Ground state of 30 particles with the inverse-cube repulsion 1/r³ in a 3D harmonic trap

30 identical classical particles move in 3 dimensions, each with the energy U = ρ²/2 at distance ρ from the centre. Each of the 435 pairs adds v = 1/r³, with r the straight-line distance. Enclose the lowest energy E₀ over all configurations.

Bounds are rounded outwards (lower ones down, upper ones up). Gaps come from the printed bounds, and shares of the gap are rounded so that they add up.

The tangent in r² at r = 2.46 gives v ≥ 0.16793 − 0.016651r² (rounded outwards). As Σ_pairs r² ≤ 30 Σρ², each particle is left with U − 0.49953ρ² ≥ 0, and E₀ ≥ 73.0.

The best of 600 numerical descents (point group C3), with its particles grouped by ρ, and with distances and energies from the unrounded positions:
particles | ρ | nearest r | ΣU | Σv within
6 | 1.02 | 1.39 to 1.4 | 3.123 | 4.348
24 | 2.13 to 2.29 | 1.39 to 1.53 | 58.379 | 20.005
Pairs between rows add 16.648. The total, verified and rounded up, gives E₀ ≤ 102.51.

Let K(x, x′) = Σ_m K_m(ρ, ρ′) P_m(cos γ), with Legendre polynomials of the angle γ at the centre. If each K_m is a positive semidefinite form in a few functions of ρ, then Σ_ij K, with i = j included, is a sum of squares. Subtracting it and sharing the one-body terms among the pairs gives E₀ ≥ 435 min [v − 2K(x, x′) + W(x) + W(x′)] with W = [U − K(x, x)]/29. With functions adapted to the trial configuration above, a semidefinite program picks K at sampled positions, and the minimum is then bounded rigorously on small cells, and far out by the growth of U. Its dual, the relaxed optimum, is a pair distribution that no configuration need have. The table gives its (uncertified) particle count and mean ρ in zones cut midway between the rows above. Gaps are relative to 30a|v′(a)| = 30.1, with a = 1.44 the median nearest distance.
functions for m = 0, 1, … | relaxed optimum | lower bound | gap | seconds
3 1 1 1 | 21.12 at 1.34, 8.88 at 2.43 | 81.4 | 70% | 4.3
4 3 2 1 1 1 | 2.59 at 1.18, 27.41 at 1.94 | 94.42 | 27% | 5.1
5 3 3 2 2 1 1 1 | 5.99 at 1.09, 24.01 at 2.14 | 100.56 | 6.5% | 5.4
6 4 4 3 3 2 2 2 1 1 | 5.18 at 0.97, 24.82 at 2.17 | 102.06 | 1.5% | 6.5
7 5 5 4 4 3 3 2 2 2 2 1 1 | 5.12 at 0.97, 24.88 at 2.17 | 102.17 | 1.1% | 7.1

A harmonic costs nothing on a thin shell where its own sum vanishes. On the trial's largest row, the unrounded angles give Σ_ij P_m(cos γ) = 4×10⁻⁵, 3×10⁻⁵, 0.001, 1.63, 0.04, 0.83, 0.01, 45.1, 112.99, 22.14, 0.05, 12.71 for m = 1 to 12. Of the best kernel's gap of 0.34 (with shares from unrounded values), 19% is the trial's Σ_ij K, led by m = 4 (8%) and m = 0 (7%). Passing from sampled positions to whole cells loses 14%, and the rest is pairs above the minimum.

The number n of particles with ρ < 1.5625 is 6 in the trial and 5.12 in the best kernel's relaxed optimum. Once n is fixed, pairs with two, one or no particles there can have separate minima. For n = 6 a new kernel gives 15 × 0.23985 + 144 × 0.23541 + 276 × 0.23447 ≥ 102.21. One more kernel is made for n = 0 to 5 together and one for n = 7 to 30 together (20 s in all), and each n takes the best bound from any kernel, the earlier ones included:
n | E, at least
0 to 2 | 102.23
3 | 102.22
4 | 102.21
5 | 102.19
6 | 102.21
7 | 102.28
8 | 102.37
9 | 102.45
10 to 30 | 102.54
Bounds above 102.51 rule out all but n = 0 to 9 for a ground state. In all, 102.19 ≤ E₀ ≤ 102.51, a gap of 1.1% against the tangent's 98%.